Young-diagram inequalities for the SU(5) comb

For each n ∈ ℤ, the sites aₙ and bₙ have five states (colours), P swaps two sites, and

H = Σₙ [2 P(aₙ, aₙ₊₁) + 3 P(aₙ, bₙ)].

Bound the ground-state energy per cell, e, in exact rationals.

Bounds are rounded outwards (lower ones down, upper ones up), but values after ≈ are rounded to the nearest. The gap and percentages come from the printed bounds.

Averaged over n, let x = ⟨P(aₙ, aₙ₊₁)⟩ and y = ⟨P(aₙ, bₙ)⟩, so that e = 2x + 3y. A block here is two groups of sites, with one coupling inside each and one between them. The sum P(A) of all swaps in a group equals Σ(column − row) over the boxes of its Young diagram, which has at most five rows and is written by row lengths. The swaps across are P(A; B) = P(A ∪ B) − P(A) − P(B), and α⊗β → γ gives the diagrams of A, B and A ∪ B. A block's lowest level, averaged over its images under the lattice's symmetries, is a linear inequality on the means, and a linear program combines these.

Single bonds give x ≥ −1 and y ≥ −1, so e ≥ −2 − 3 = −5. Such blocks of three, four, five or six gain nothing in x and y alone.

Bring in the uncoupled p = ⟨P(aₙ, bₙ₊₁) + P(bₙ, aₙ₊₁)⟩/2, which must cancel in the end:
- 2P(b₁, a₂; a₁) − P(b₁, a₂) is least for [11]⊗[1] → [111], at 2(−3 + 1) − (−1) = −3, tied with [2]⊗[1] → [21], so 2x + 2y − p ≥ −3.
- P(a₁, b₁, b₂, a₃, b₃; a₂) is least for [2111]⊗[1] → [21111], at −9 + 5 = −4, so 2x + y + 2p ≥ −4.
Then e = (2/3)(2x + 2y − p) + (1/3)(2x + y + 2p) + (4/3)y ≥ −2 − 4/3 − 4/3 = −14/3 ≈ −4.6667. An optimal point is x = −5/6, y = −1, p = −2/3.

Bring in the uncoupled q = ⟨P(aₙ, aₙ₊₂)⟩, which must cancel in the end:
- 3P(a₁, b₂, a₃; a₂) − P(a₁, b₂, a₃) is least for [111]⊗[1] → [1111], at 3(−6 + 3) − (−3) = −6, tied with [21]⊗[1] → [211] and [3]⊗[1] → [31], so 6x + 3y − 2p − q ≥ −6.
- P(a₁, b₂, b₃, a₄; a₂, a₃) − P(a₂, a₃) is least for [1111]⊗[2] → [21111], at (−9 + 6 − 1) − 1 = −5, tied with [211]⊗[11] → [21111], [211]⊗[2] → [2211] and [22]⊗[2] → [222], so x + 2y + 2p + 2q ≥ −5.
Then e = (2/15)(2x + y + 2p) + (4/15)(6x + 3y − 2p − q) + (2/15)(x + 2y + 2p + 2q) + (9/5)y ≥ −8/15 − 8/5 − 2/3 − 9/5 = −23/5 = −4.6. An optimal point is x = −4/5, y = −1, p = −7/10, q = −2/5.

All two-group blocks of up to six among seven consecutive sites (ordered a₁, b₁, a₂, …), with 10 unknowns, give e ≥ −78/17 ≈ −4.5882 from 5 inequalities, a separate certificate that is not printed. The uncoupled p and q were picked with hindsight, by trying subsets of the means in this program's certificate.

From above, take products of antisymmetrized blocks. A swap is −1 inside one, and between blocks its mean is the chance of equal colours. Periods of 1, 2, 3, 4 and 5 cells were searched.
- Single sites, repeated every two cells: give colour 1 to a₁, b₂ and colour 2 to b₁, a₂. Then x = 0 and y = 0, so e ≤ 0.
- Pairs, repeated every two cells: antisymmetrize a₁b₁ in colours {1, 2} and a₂b₂ in colours {3, 4}. Then x = 0 and y = −1, so e ≤ −3.
- Up to five sites, repeated every four cells: antisymmetrize a₁b₁a₂b₂ in colours {1, 2, 3, 4} and a₃b₃a₄b₄ in colours {1, 2, 3, 5}. Then x = (−2×1 + 2×3/16)/4 = −13/32 and y = −1, so e ≤ −61/16 = −3.8125.

Numerically, weighted clusters of 7 sites certify e ≥ −4.464 (0.3 s), and a matrix-product state of bond dimension 32 certifies e ≤ −4.134 (9 s). The gap between the rational bounds −78/17 (from all two-group blocks) and −61/16 is 0.776, about 15% of the best upper bound's depth below the infinite-temperature energy of 1.

The matrix-product state has x = −0.595, y = −0.981, p = −0.522 and q = 0.129 (uncertified).